Choosing N-representability conditions beyond P, Q and G: 8 electrons in 7 orbitals of the molecule N=[SiH]N with its Si–N3 bond stretched to 2.65 Å

The molecule H₄N₂Si (SMILES N=[SiH]N, with its heavy atoms numbered from the left), with its Si–N3 bond stretched from 1.70 to 2.65 Å. Bond lengths in Å: N1–Si 1.61; N3–H7 1.01. We keep 8 electrons in 7 localized RHF/def2-SVP orbitals, and freeze the other 24. Filled in the mean field: 1 = σ(N3–H7), 2 = σ(Si–N3), 3 = sp(N3), 4 = π(N1–Si). Empty: 5 = π*(N1–Si), 6 = σ*(Si–N3), 7 = σ*(N3–H7).

H = Σ h_pq E_pq + ½ Σ (pq|rs)(E_pq E_rs − δ_qr E_ps), where E_pq = a_p†a_q + b_p†b_q, and a and b annihilate up and down electrons. Our bounds are for this finite model, defined by these rounded integrals, with h_pq = h_qp, (pq|rs) = (qp|rs) = (rs|pq) and all others zero. Repulsion integrals under 10 were replaced by their mean field. All energies are in millihartree.
h11 = −3626, h22 = −3181, h33 = −3296, h44 = −1875, h55 = −1714, h66 = −2293, h77 = −2578, h12 = −278, h13 = −99, h14 = 2, h16 = −58, h17 = −464, h23 = −114, h24 = 3, h26 = 526, h27 = −60, h34 = 10, h35 = 145, h36 = −1, h37 = 3, h45 = 7, h56 = −11, h57 = 5, h67 = 5
(11|11) = 753, (11|22) = 424, (11|33) = 528, (11|44) = 147, (11|55) = 167, (11|66) = 302, (11|77) = 672, (22|22) = 547, (22|33) = 474, (22|44) = 196, (22|55) = 235, (22|66) = 388, (22|77) = 408, (33|33) = 677, (33|44) = 153, (33|55) = 183, (33|66) = 332, (33|77) = 501, (44|44) = 485, (44|55) = 381, (44|66) = 274, (44|77) = 142, (55|55) = 371, (55|66) = 296, (55|77) = 161, (66|66) = 370, (66|77) = 291, (77|77) = 662
(12|12) = 26, (13|13) = 41, (16|16) = 16, (17|17) = 164, (23|23) = 42, (26|26) = 105, (27|27) = 21, (36|36) = 15, (37|37) = 27, (45|45) = 108, (56|56) = 15, (67|67) = 11
(11|12) = 54, (11|13) = 11, (11|16) = 34, (11|17) = 49, (11|23) = −15, (11|26) = −121, (11|27) = 38, (11|35) = −39, (11|36) = 12, (11|37) = 21, (11|45) = −13, (22|12) = 28, (22|13) = −10, (22|16) = −10, (22|17) = 99, (22|23) = 13, (22|26) = −108, (22|35) = −23, (22|36) = −12, (22|37) = −18, (22|45) = −28, (33|12) = 23, (33|13) = 34, (33|16) = 25, (33|17) = 130, (33|23) = 36, (33|26) = −139, (33|35) = −52, (33|45) = −18, (33|56) = 10, (33|67) = 21, (44|16) = −13, (44|26) = 41, (44|35) = 15, (44|45) = 110, (55|16) = −16, (55|17) = 14, (55|26) = 45, (55|35) = 14, (55|45) = 28, (66|16) = −12, (66|17) = 61, (66|23) = 11, (66|26) = −16, (66|45) = −16, (77|12) = 41, (77|16) = 30, (77|17) = 16, (77|26) = −119, (77|27) = 30, (77|35) = −37, (77|37) = 17, (77|45) = −11
(12|17) = 15, (12|26) = −21, (12|27) = 19, (12|67) = −10, (13|17) = 10, (13|23) = 14, (13|37) = 25, (16|26) = −11, (16|67) = 10, (17|26) = −49, (17|35) = −14, (17|67) = 14, (23|36) = −19, (26|35) = 20, (27|67) = −12

How cheaply can we bound the energy E of the lowest singlet to within 1.5? The variational 2-RDM (two-electron reduced density matrix) lower bound, or bootstrap, is a semidefinite program. Its unknowns are the one- and two-body moments (expectation values), and it minimizes ⟨H⟩ under conditions that the true state meets. The moments that it finds, the minimizer, need not be those of any state. They can be taken real, and averaged over spin rotations. We start with the sum rules ⟨N⟩ = 8, ⟨E_pq N⟩ = 8⟨E_pq⟩ and ⟨S²⟩ = 0, and with ⟨O†O⟩ ≥ 0 for every O that removes two electrons (the P condition), adds two (Q) or moves one (G). At each step we try further conditions, going on to larger ones, up to a limit, if none gains much. We shortlist them by their results, and from that list keep the cheapest that meets the target, or else the cheapest that gains at least three quarters as much as the best.

For orbital 1, say, α1 = a1†a1, β1 = b1†b1, α1′ = 1 − α1, n1 = E11, m1 = 2 − n1, S1 is its spin, and z1, s1 and d1 project on zero, single and double occupation. A configuration lists the number of electrons in each orbital. The upper bound comes from a truncated configuration-interaction (CI) trial state, here multireference CISD (up to two electrons moved from 2222000 or 2220200), at −14080.48. Its main configurations, with their weights rounded down, are 2222000 92.9%, 2220200 3.5%, 2022020 1.3%, 0222002 0.67%, 2221100 0.26%, 1122011 0.22%. We build several such states with the help of full CI, which is affordable here, and pick one with a small error. Full CI also guides the search, by showing how much is left to gain. Numbers are computed in floating point unless they are called proved. Proved bounds are rounded outwards. Unproved energies and gains can be off by 1 in their last digit, as we round them so that they add up. Working uses the printed numbers, an expectation value given without working uses the unrounded moments, and a 0 may be a small number rounded.

Step 1. P, Q and G give −14086.34, which leaves a gap of 5.86. We show a few of the moments, rounded, in units of 10⁻⁴. We mostly pick ones that differ a lot from the trial state's, or that a test below depends on.
moment | meaning | trial state | minimizer
d7 | σ*(N3–H7) doubly occupied | 74 | 100
m2m4 | holes in σ(Si–N3) times holes in π(N1–Si) | 27 | 848
m4n5 | holes in π(N1–Si) times electrons in π*(N1–Si) | 1494 | 1555
m4n6 | holes in π(N1–Si) times electrons in σ*(Si–N3) | 30 | 900
S2·S7 | spin correlation of σ(Si–N3) and σ*(N3–H7) | 0 | 14
E62² | a pair from σ(Si–N3) to σ*(Si–N3) | −2323 | −2715
E71² | a pair from σ(N3–H7) to σ*(N3–H7) | −1643 | −1793
Against the trial state, the minimizer changes the terms of H that move no electrons by +10.2. Among the others, it saves most on moving a pair from σ(Si–N3) to σ*(Si–N3) (−4.1), then a pair from σ(N3–H7) to σ*(N3–H7) (−2.5), then an electron from σ(N3–H7) to σ(Si–N3) (−1.6).
With K = n5 + n6 + n7 electrons excited, ⟨K(K − 1)⟩/⟨K⟩ would be 1 for double excitations alone. It is 1.02 in the trial state and 2.40 in the minimizer, whose excitations come in larger bunches.

Erdahl's T1 condition is ⟨O†O + OO†⟩ ≥ 0 for any sum O of products of three annihilators. The three-body terms cancel. T2 is like T1, but for products of a creator followed by two annihilators. The negative eigenvalues of the whole T1 matrix, over spin orbitals, add up to −2300 in those units, with most weight on products of the orbitals 456 (16%), 446 (14%), 127 (11%) and 255 (9%). Those of T2 add up to −11678, led by 4†25 (9%), 5†46 (8%), 2†46 (5%) and 6†17 (3%).

To find the numbered tests, we scan thousands of simple inequalities at the minimizer, and pick a few that it breaks, favouring short ones with a large estimated gain. For contrast, we sometimes add one that it meets.

(1) This tests the spins and occupations of π(N1–Si), π*(N1–Si) and σ*(Si–N3) with the T1 operators u = a4b5a6 and v = b4a5a6, writing (u,v) for ⟨u†v + vu†⟩.
(u,u) = ⟨α4β5α6 + α4′β5′α6′⟩ = ⟨½ m4 − ¼ m4n5 − ¼ m4n6 + ¼ n5n6 − ⅓ S4·S5 + ⅓ S4·S6 − ⅓ S5·S6⟩ = ½(795) − ¼(1555) − ¼(900) + ¼(761) − ⅓(−25) + ⅓(−5) − ⅓(13) ≈ −23.7, which is already impossible
(v,v) = ⟨β4α5α6 + β4′α5′α6′⟩ = ⟨½ m4 − ¼ m4n5 − ¼ m4n6 + ¼ n5n6 − ⅓ S4·S5 − ⅓ S4·S6 + ⅓ S5·S6⟩ = ½(795) − ¼(1555) − ¼(900) + ¼(761) − ⅓(−25) − ⅓(−5) + ⅓(13) ≈ −11.7, which is already impossible
(u,v) = ⟨−a4†b5†b4a5⟩ = ⟨⅔ S4·S5⟩ = ⅔(−25) ≈ −16.7
For O = u + v, (O,O) = −23.7 + (−11.7) + 2(−16.7) ≈ −69, which is impossible. The trial state gives 9.2.

(2) W = S1·S7 − S2·S7 vanishes unless σ*(N3–H7) has an unpaired electron. If only orbital 1 has one too, W ≥ −¾, and if only 2 has, W ≥ −¼. If both have, W is 0 in the quartet and ±½√3 in the doublets. So, rounding down, W ≥ −⅞ s7.
⟨⅞ s7 + S1·S7 − S2·S7⟩ = ⅞(23) + (−17) − 14 ≈ −10.9, which is impossible. The trial state gives 4.1.

(3) Let T = S4 + S5 + S7, the spin of π(N1–Si), π*(N1–Si) and σ*(N3–H7), and X = s5 − s4 − s7. If just 5 is singly occupied, X = 1 and a spin is left over, so T² ≥ ¾. Otherwise X ≤ 0. So T² ≥ ¾X.
⟨T² − ¾X⟩ = ⟨(3/2) s4 + (3/2) s7 + 2 S4·S5 + 2 S4·S7 + 2 S5·S7⟩ = (3/2)(35) + (3/2)(23) + 2(−25) + 2(1) + 2(−7) = 25, so it holds. The trial state gives 44.

(4) An odd number of electrons in π(N1–Si), π*(N1–Si) and σ*(Si–N3) leaves a net spin. With Y = m4 − n5 − n6 + 1 and T = S4 + S5 + S6, Y + 2Tz is odd, so its square is at least 1, and averaging over rotations gives 3Y² + 4T² ≥ 3.
⟨Y²⟩ = ⟨1 + 3 m4 − n5 − n6 + 2 z4 + 2 d5 + 2 d6 − 2 m4n5 − 2 m4n6 + 2 n5n6⟩ = 10000 + 3(795) − 861 − 593 + 2(380) + 2(381) + 2(251) − 2(1555) − 2(900) + 2(761) = 9567
⟨T²⟩ = ⟨¾ s4 + ¾ s5 + ¾ s6 + 2 S4·S5 + 2 S4·S6 + 2 S5·S6⟩ = ¾(35) + ¾(99) + ¾(91) + 2(−25) + 2(−5) + 2(13) ≈ 135
⟨3Y² + 4T² − 3⟩ = 3(9567) + 4(135) − 30000 = −759, which is impossible. The trial state gives 105.

Braces limit O to some orbitals. Three sets in braces give the orbitals for each of O's three factors. Doublet or quartet limits O to that spin. We can ask that a few orbitals have a positive reduced density matrix, with only the electron numbers and spins that the other orbitals can complete. Its higher moments are new unknowns, shared with any other condition on those orbitals.
A condition's cost is its number of Lagrange multipliers: one for an equation or inequality, and r(r + 1)/2 for each spin block with r rows, which makes 3724 for P, Q and G. Its least eigenvalue is that of its matrix at the current minimizer, in the moments' units, with a row for each distinct product of operators. Its gain is the rise in the bound when we add it and solve again. A density matrix has a row for each allowed state. Higher moments are chosen to make the least eigenvalue as large as possible, even where kept conditions share them.
To search for good orbitals for a type of condition, we estimate the gains of many choices, solve with up to three of the most promising, and list the best. Other candidates may just take the orbitals of a numbered test. In all we solve with 16 conditions, and list 10.
condition | cost | least eigenvalue | gain
(4) alone | 1 | – | 0.67
(3) alone | 1 | – | 0.00
T1 on {4}{5}{6} | 4 | −42 | 1.01
(4) for every choice of orbitals | 35 | – | 0.86
density matrix of {4,5,6} | 105 | −19 | 2.03
(2) for every choice of orbitals | 210 | – | 0.05
T1 on {3,4,5,6} | 220 | −147 | 1.67
doublet T2 on {2,4,5}†{4,5}{2,4,5} | 300 | −260 | 1.14
quartet T2 on {1,2,6,7} | 300 | −51 | 1.67
T2 on {2,4,5}†{4,5}{2,4,5} | 345 | −260 | 1.18
We keep the density matrix of {4,5,6}, and the gap falls to 3.83.

Step 2.
moment | meaning | trial state | minimizer
d7 | σ*(N3–H7) doubly occupied | 74 | 92
m2n7 | holes in σ(Si–N3) times electrons in σ*(N3–H7) | 29 | 103
m4n7 | holes in π(N1–Si) times electrons in σ*(N3–H7) | 13 | 178
n5n7 | electrons in π*(N1–Si) times electrons in σ*(N3–H7) | 16 | 181
E62E53 | electrons from σ(Si–N3) to σ*(Si–N3) and from sp(N3) to π*(N1–Si) | −799 | −1321
⟨K(K − 1)⟩/⟨K⟩ is 1.39, against 1.02 in the trial state.

The negative eigenvalues of T1 add up to −958, led by 456 (14%), 127 (13%), 147 (9%) and 356 (8%). Those of T2 add up to −4239, led by 6†17 (5%), 5†17 (4%), 7†56 (3%) and 7†26 (3%).

(5) The spin of σ(N3–H7) can couple to σ*(N3–H7) only while that holds one electron, and S1·S7 is −¾ in a singlet and ¼ in a triplet. So S1·S7 ≥ −¾ s7.
⟨¾ s7 + S1·S7⟩ = −3, which is impossible. The trial state gives 0.7. Mixing in 3/3.7 ≈ 81% of the trial state would repair it, so alone it can close at most that much of the gap.

(6) An orbital that is empty or doubly occupied acts as a spin ½ (Anderson's pseudospin), which adding a pair flips. W = ¼[(n1 − 1)(n3 − 1) + (E13² + E31²)] is a product of the pseudospins of σ(N3–H7) and sp(N3). It is ¼ or −¾ if neither is singly occupied, and otherwise 0. So W ≤ ¼(1 − s3).
⟨¼(1 − s3) − W⟩ = ⟨¼ m1 + ½ z3 − ¼ m1m3 − ½ E31²⟩ = ¼(219) + ½(15) − ¼(50) − ½(60) = 19.75, so it holds. The trial state gives 33.

(7) This tests the amplitude for moving two electrons from σ(N3–H7) and σ*(Si–N3) to σ(Si–N3) and σ*(N3–H7) with the T1 operators u = a1a2b7, v = a1b1a6 and w = a2a6b6.
(u,u) = ⟨α1α2β7 + α1′α2′β7′⟩ = ⟨½ n7 + ¼ m1m2 − ¼ m1n7 − ¼ m2n7 + ⅓ S1·S2 − ⅓ S1·S7 − ⅓ S2·S7⟩ = ½(204) + ¼(57) − ¼(362) − ¼(103) + ⅓(−18) − ⅓(−18) − ⅓(6) = −2, which is already impossible
(v,v) = ⟨α1β1α6 + α1′β1′α6′⟩ = ⟨½ n6 + z1 − ½ m1n6⟩ = ½(500) + 83 − ½(146) = 260
(w,w) = ⟨α2α6β6 + α2′α6′β6′⟩ = ⟨½ m2 + d6 − ½ m2n6⟩ = ½(446) + 199 − ½(798) = 23
(u,v) = ⟨−a2†b7†b1a6⟩ = ⟨−⅙ E21E76 − ⅓ E71E26⟩ = −⅙(123) − ⅓(−247) ≈ 62
(u,w) = ⟨−a6†b6†b7a1⟩ = ⟨−½ E61E67⟩ = −½(−15) = 7.5
(v,w) = ⟨−a2†b6†b1a1⟩ = ⟨−½ E21E61⟩ = −½(9) = −4.5
For O = 4u − v − w, (O,O) = 16(−2) + 260 + 23 − 8(62) − 8(7.5) + 2(−4.5) = −314, which is impossible. The trial state gives 77.

(8) An odd number of electrons in σ(N3–H7), σ(Si–N3) and σ*(N3–H7) leaves a net spin. With Y = m1 + m2 − n7 − 1 and T = S1 + S2 + S7, Y + 2Tz is odd, so 3Y² + 4T² ≥ 3.
⟨Y²⟩ = ⟨1 − m1 − m2 + 3 n7 + 2 z1 + 2 z2 + 2 d7 + 2 m1m2 − 2 m1n7 − 2 m2n7⟩ = 10000 − 219 − 446 + 3(204) + 2(83) + 2(169) + 2(92) + 2(57) − 2(362) − 2(103) = 9819
⟨T²⟩ = ⟨¾ s1 + ¾ s2 + ¾ s7 + 2 S1·S2 + 2 S1·S7 + 2 S2·S7⟩ = ¾(53) + ¾(108) + ¾(21) + 2(−18) + 2(−18) + 2(6) = 76.5
⟨3Y² + 4T² − 3⟩ = 3(9819) + 4(76.5) − 30000 = −237, which is impossible. The trial state gives 73.

We solve with 18 conditions, and list 10.
condition | cost | least eigenvalue | gain
(5) alone | 1 | – | 0.02
density matrix of {1,7} | 15 | −0.62 | 0.04
(8) for every choice of orbitals | 35 | – | 0.28
quartet T2 on {1,6,7} | 45 | −16 | 0.25
T1 on {1,2}{1,6}{6,7} | 88 | −24 | 0.34
density matrix of {1,6,7} | 105 | −1.7 | 0.56
density matrix of {1,2,7} | 105 | −1.0 | 0.32
doublet T2 on {1,3,5,6,7}†{7}{1,2} | 210 | −26 | 0.33
T1 on {1,2,3,7} | 220 | −15 | 0.60
T2 on {2,5,6,7}†{1,6}{1,6,7} | 606 | −27 | 0.66
We keep the density matrix of {1,6,7}, and the gap falls to 3.27.

Step 3.
moment | meaning | trial state | minimizer
m1n7 | holes in σ(N3–H7) times electrons in σ*(N3–H7) | 309 | 352
m3n7 | holes in sp(N3) times electrons in σ*(N3–H7) | 15 | 82
m4n7 | holes in π(N1–Si) times electrons in σ*(N3–H7) | 13 | 163
n5n7 | electrons in π*(N1–Si) times electrons in σ*(N3–H7) | 16 | 210
E62² | a pair from σ(Si–N3) to σ*(Si–N3) | −2323 | −2481
⟨K(K − 1)⟩/⟨K⟩ is 1.34, against 1.02 in the trial state.

The negative eigenvalues of T1 add up to −748, led by 456 (14%), 147 (9%), 356 (8%) and 256 (7%). Those of T2 add up to −3207, led by 5†17 (5%), 4†35 (4%), 6†17 (2%) and 5†56 (2%).

(9) This tests a diagonal element of T1 on σ(N3–H7), sp(N3) and σ*(N3–H7), with u = a1a3a7.
(u,u) = ⟨α1α3α7 + α1′α3′α7′⟩ = ⟨½ n7 + ¼ m1m3 − ¼ m1n7 − ¼ m3n7 + ⅓ S1·S3 + ⅓ S1·S7 + ⅓ S3·S7⟩ = ½(210) + ¼(33) − ¼(352) − ¼(82) + ⅓(−6) + ⅓(−21) + ⅓(−2) ≈ −4.9, which is impossible. The trial state gives 1.4.

(10) This tests the spins and occupations of σ(N3–H7), π*(N1–Si) and σ*(N3–H7) with the T2 operators u = E51a7 and v = E57a1.
(u,u) = ⟨n7 + ½ m1n5 − ½ m1n7 − ½ n5n7 − 2 S1·S5⟩ = 210 + ½(113) − ½(352) − ½(210) − 2(6) = −26.5, which is already impossible
(v,v) = ⟨n7 + ½ m1n5 − ½ m1n7 − ½ n5n7 − 2 S5·S7⟩ = 210 + ½(113) − ½(352) − ½(210) − 2(−1) = −12.5, which is already impossible
(u,v) = ⟨−½ n7 − ¼ m1n5 + ¼ m1n7 + ¼ n5n7 + S1·S5 − S1·S7 + S5·S7⟩ = −½(210) − ¼(113) + ¼(352) + ¼(210) + 6 − (−21) + (−1) ≈ 33
For O = u − v, (O,O) = −26.5 + (−12.5) − 2(33) = −105, which is impossible. The trial state gives 28.5.

T2′ extends T2 by letting each of its two squares add its own single annihilators, on any of the same orbitals, to O.
We solve with 25 conditions, and list 12. From a long list like this one we also drop some at random, but never the best of all.
condition | cost | least eigenvalue | gain
T1 on {1}{3}{7} | 4 | −4.9 | 0.08
doublet T2 on {3,5}†{7}{1,2,6} | 78 | −24 | 0.08
density matrix of {3,4,5} | 105 | −1.6 | 0.14
(10) for every choice of orbitals | 105 | – | 0.05
density matrix of {1,3,7} | 105 | −0.37 | 0.14
quartet T2 on {1,2,6,7} | 300 | −11 | 0.27
T2 on {1,5,7} | 423 | −19 | 0.06
T2 on {2,5,6,7}†{1,6}{1,6,7} | 606 | −22 | 0.16
T2 on {2,3,5,7}†{7}{1,2,3,6} | 664 | −26 | 0.13
T1 on {1,2,3,6,7} | 875 | −15 | 0.54
density matrix of {1,2,6,7} | 902 | −0.37 | 0.50
T2′ on {1,2,3,5,6,7}†{1,6}{1,7} | 1656 | −24 | 0.28
We keep T1 on {1,2,3,6,7}, and the gap falls to 2.73.

Step 4.
moment | meaning | trial state | minimizer
m1n7 | holes in σ(N3–H7) times electrons in σ*(N3–H7) | 309 | 334
m4n7 | holes in π(N1–Si) times electrons in σ*(N3–H7) | 13 | 244
n5n7 | electrons in π*(N1–Si) times electrons in σ*(N3–H7) | 16 | 250
E62² | a pair from σ(Si–N3) to σ*(Si–N3) | −2323 | −2475
E71² | a pair from σ(N3–H7) to σ*(N3–H7) | −1643 | −1716
Against the trial state, the minimizer changes the terms of H that move no electrons by +6.66. Among the others, it saves most on moving a pair from σ(Si–N3) to σ*(Si–N3) (−1.59), then a pair from σ(N3–H7) to σ*(N3–H7) (−1.19), then two electrons from σ(Si–N3) and sp(N3) to π*(N1–Si) and σ*(Si–N3) (−1.15).
⟨K(K − 1)⟩/⟨K⟩ is 1.40, against 1.02 in the trial state.

The negative eigenvalues of T1 add up to −933, led by 147 (25%), 256 (20%), 456 (9%) and 356 (7%). Those of T2 add up to −3439, led by 5†17 (8%), 5†47 (5%), 4†26 (5%) and 4†35 (4%).

(11) This tests the spins and occupations of σ(N3–H7), π(N1–Si) and σ*(N3–H7) with the T1 operators u = a1b4a7 and v = b1a4a7.
(u,u) = ⟨α1β4α7 + α1′β4′α7′⟩ = ⟨½ n7 + ¼ m1m4 − ¼ m1n7 − ¼ m4n7 − ⅓ S1·S4 + ⅓ S1·S7 − ⅓ S4·S7⟩ = ½(208) + ¼(55) − ¼(334) − ¼(244) − ⅓(0) + ⅓(−23) − ⅓(0) ≈ −34, which is already impossible
(v,v) = ⟨β1α4α7 + β1′α4′α7′⟩ = ⟨½ n7 + ¼ m1m4 − ¼ m1n7 − ¼ m4n7 − ⅓ S1·S4 − ⅓ S1·S7 + ⅓ S4·S7⟩ = ½(208) + ¼(55) − ¼(334) − ¼(244) − ⅓(0) − ⅓(−23) + ⅓(0) ≈ −19.1, which is already impossible
(u,v) = ⟨−a1†b4†b1a4⟩ = ⟨⅔ S1·S4⟩ = ⅔(0) = 0
For O = 3u + v, (O,O) = 9(−34) + (−19.1) + 6(0) ≈ −325, which is impossible. The trial state gives 59.

We solve with 15 conditions, and list 7.
condition | cost | least eigenvalue | gain
(11) for every choice of orbitals | 210 | – | 0.12
quartet T2 on {1,3,5,7} | 300 | −36 | 0.15
T1 on {2,3,4,5,6} | 875 | −35 | 0.55
density matrix of {1,3,5,7} | 902 | −0.83 | 0.31
density matrix of {1,2,6,7} | 902 | −0.11 | 0.23
doublet T2 on {4,5}†{1,2,3,7}{1,2,4,5} | 1596 | −36 | 0.19
T2 on {2,4,5}†{2,3,6}{2,4,5} | 1626 | −27 | 0.26
We keep T1 on {2,3,4,5,6}, and the gap falls to 2.18.

Step 5.
moment | meaning | trial state | minimizer
m1n5 | holes in σ(N3–H7) times electrons in π*(N1–Si) | 17 | 176
m4n7 | holes in π(N1–Si) times electrons in σ*(N3–H7) | 13 | 192
n5n7 | electrons in π*(N1–Si) times electrons in σ*(N3–H7) | 16 | 195
E62 | an electron from σ(Si–N3) to σ*(Si–N3) | 443 | 425
E62² | a pair from σ(Si–N3) to σ*(Si–N3) | −2323 | −2472
⟨K(K − 1)⟩/⟨K⟩ is 1.35, against 1.02 in the trial state.

The negative eigenvalues of T1 add up to −422, led by 457 (8%), 367 (7%), 456 (7%) and 245 (7%). Those of T2 add up to −2187, led by 5†47 (4%), 5†45 (3%), 4†45 (3%) and 6†17 (2%).

We solve with 31 conditions, and list 12.
condition | cost | least eigenvalue | gain
T1 on {1,4,5,7} | 220 | −9.1 | 0.01
quartet T2 on {1,2,6,7} | 300 | −2.7 | 0.03
T2 on {1,2,3,4,5,6,7}†{4,5}{4,5} | 434 | −8.2 | 0.01
density matrix of {1,3,5,7} | 902 | −0.68 | 0.09
density matrices of {1,2,3,7} and {1,2,6,7} | 1804 | −0.13 | 0.25
T2′ on {1,4,5,6,7}†{1,4,5}{4,5,7} | 3705 | −60 | 0.03
quartet T2 on {1,2,3,5,6,7} | 4095 | −11 | 0.27
T2 on {1,2,3,4,5,6,7}†{4,5}{3,4,5,6,7} | 7553 | −49 | 0.08
T2′ on {1,2,3,6,7} | 10455 | −13 | 0.30
quartet T2 | 10878 | −19 | 0.34
doublet T2 on {1,2,3,4,5,6,7}†{3,4,5}{3,4,5,6,7} | 10878 | −49 | 0.09
T2 on {1,2,4,5,6,7}†{1,4,5,6,7}{1,2,4,5,6,7} | 26250 | −50 | 0.12
We keep quartet T2 on {1,2,3,5,6,7}, and the gap falls to 1.91.

Step 6.
moment | meaning | trial state | minimizer
m1m4 | holes in σ(N3–H7) times holes in π(N1–Si) | 14 | 158
m4n7 | holes in π(N1–Si) times electrons in σ*(N3–H7) | 13 | 174
n5n7 | electrons in π*(N1–Si) times electrons in σ*(N3–H7) | 16 | 176
E62 | an electron from σ(Si–N3) to σ*(Si–N3) | 443 | 421
E62² | a pair from σ(Si–N3) to σ*(Si–N3) | −2323 | −2456
⟨K(K − 1)⟩/⟨K⟩ is 1.30, against 1.02 in the trial state.

The negative eigenvalues of T1 add up to −282, led by 245 (10%), 456 (10%), 367 (7%) and 167 (7%). Those of T2 add up to −1170, led by 5†45 (4%), 4†45 (4%), 6†45 (4%) and 5†47 (3%).

We solve with 6 conditions, and list 5.
condition | cost | least eigenvalue | gain
density matrix of {4,5,6,7} | 902 | −0.82 | 0.03
density matrices of {3,4,5,7} and {4,5,6,7} | 1804 | −0.84 | 0.04
all of T1 | 6958 | −13 | 0.09
quartet T2 | 10878 | −13 | 0.07
T2′ on {1,2,3,5,7}†{1,3,5,6,7}{1,2,3,5,6,7} | 20428 | −15 | 0.34
We keep T2′ on {1,2,3,5,7}†{1,3,5,6,7}{1,2,3,5,6,7}, and the gap falls to 1.57.

Step 7.
moment | meaning | trial state | minimizer
m2 | holes in σ(Si–N3) | 360 | 410
n6 | electrons in σ*(Si–N3) | 388 | 443
m2n5 | holes in σ(Si–N3) times electrons in π*(N1–Si) | 47 | 92
E62 | an electron from σ(Si–N3) to σ*(Si–N3) | 443 | 415
E62² | a pair from σ(Si–N3) to σ*(Si–N3) | −2323 | −2435
Against the trial state, the minimizer changes the terms of H that move no electrons by +5.23. Among the others, it saves most on moving a pair from σ(Si–N3) to σ*(Si–N3) (−1.17), then an electron from σ(Si–N3) to σ*(Si–N3) (−1.08), then a pair from σ(N3–H7) to σ*(N3–H7) (−0.95).

The negative eigenvalues of T2 add up to −473, led by 4†35 (4%), 1†45 (4%), 6†45 (3%) and 4†47 (3%).

We solve with 4 conditions, and list 3.
condition | cost | least eigenvalue | gain
density matrix of {2,3,4,5} | 902 | −0.09 | 0.04
T2 on {2,3,4,5,6}†{3,4,5}{1,2,4,5,6} | 10345 | −8.2 | 0.05
quartet T2 | 10878 | −7.0 | 0.05
We keep the density matrix of {2,3,4,5}, and the gap falls to 1.53.

Step 8.
moment | meaning | trial state | minimizer
m2 | holes in σ(Si–N3) | 360 | 409
n5 | electrons in π*(N1–Si) | 799 | 844
n6 | electrons in σ*(Si–N3) | 388 | 442
E62 | an electron from σ(Si–N3) to σ*(Si–N3) | 443 | 416
E62² | a pair from σ(Si–N3) to σ*(Si–N3) | −2323 | −2433

The negative eigenvalues of T1 add up to −99, led by 457 (16%), 157 (11%), 456 (10%) and 245 (9%). Those of T2 add up to −392, led by 1†45 (5%), 6†45 (5%), 4†17 (5%) and 4†47 (4%).

We solve with 5 conditions, and list 4.
condition | cost | least eigenvalue | gain
density matrix of {1,4,5,7} | 902 | −0.07 | 0.02
all of T1 | 6958 | −7.0 | 0.03
T2 on {2,3,4,5,6}†{3,4,5}{1,2,4,5,6} | 10345 | −4.6 | 0.02
quartet T2 | 10878 | −7.1 | 0.03
We keep all of T1, and the gap falls to 1.50.

These eight additions cost 34343, and meet the target, to these digits. Leaving out each addition in turn would lose 0.00, 0.00, 0.00, 0.00, 0.00, 0.30, 0.03 and 0.03. For comparison, P, Q and G would leave 2.43 with all of T1 at a cost of 6958, or 1.26 with all of T2′ at a cost of 74781.

For the conditions that we kept, the Lagrange multipliers write H as a constant plus terms with nonnegative expectation values (a sum-of-squares certificate, too long to print). Rounding them and the trial state, checking in exact arithmetic and rounding the result outwards proves −14081.98 ≤ E ≤ −14080.48.
Evaluating the certificate in the trial state shows where the remaining gap is, rounded so as to add up: 0.03 in P, 0.07 in Q, 0.37 in G, 0.01 in the density matrix of {4,5,6}, 0.01 in quartet T2 on {1,2,3,5,6,7}, 0.74 in T2′ on {1,2,3,5,7}†{1,3,5,6,7}{1,2,3,5,6,7}, 0.08 in the density matrix of {2,3,4,5} and 0.19 in all of T1. The other conditions have under 0.01 each. Full CI gives −14081.65, so 1.17 of the gap is the trial state's own error.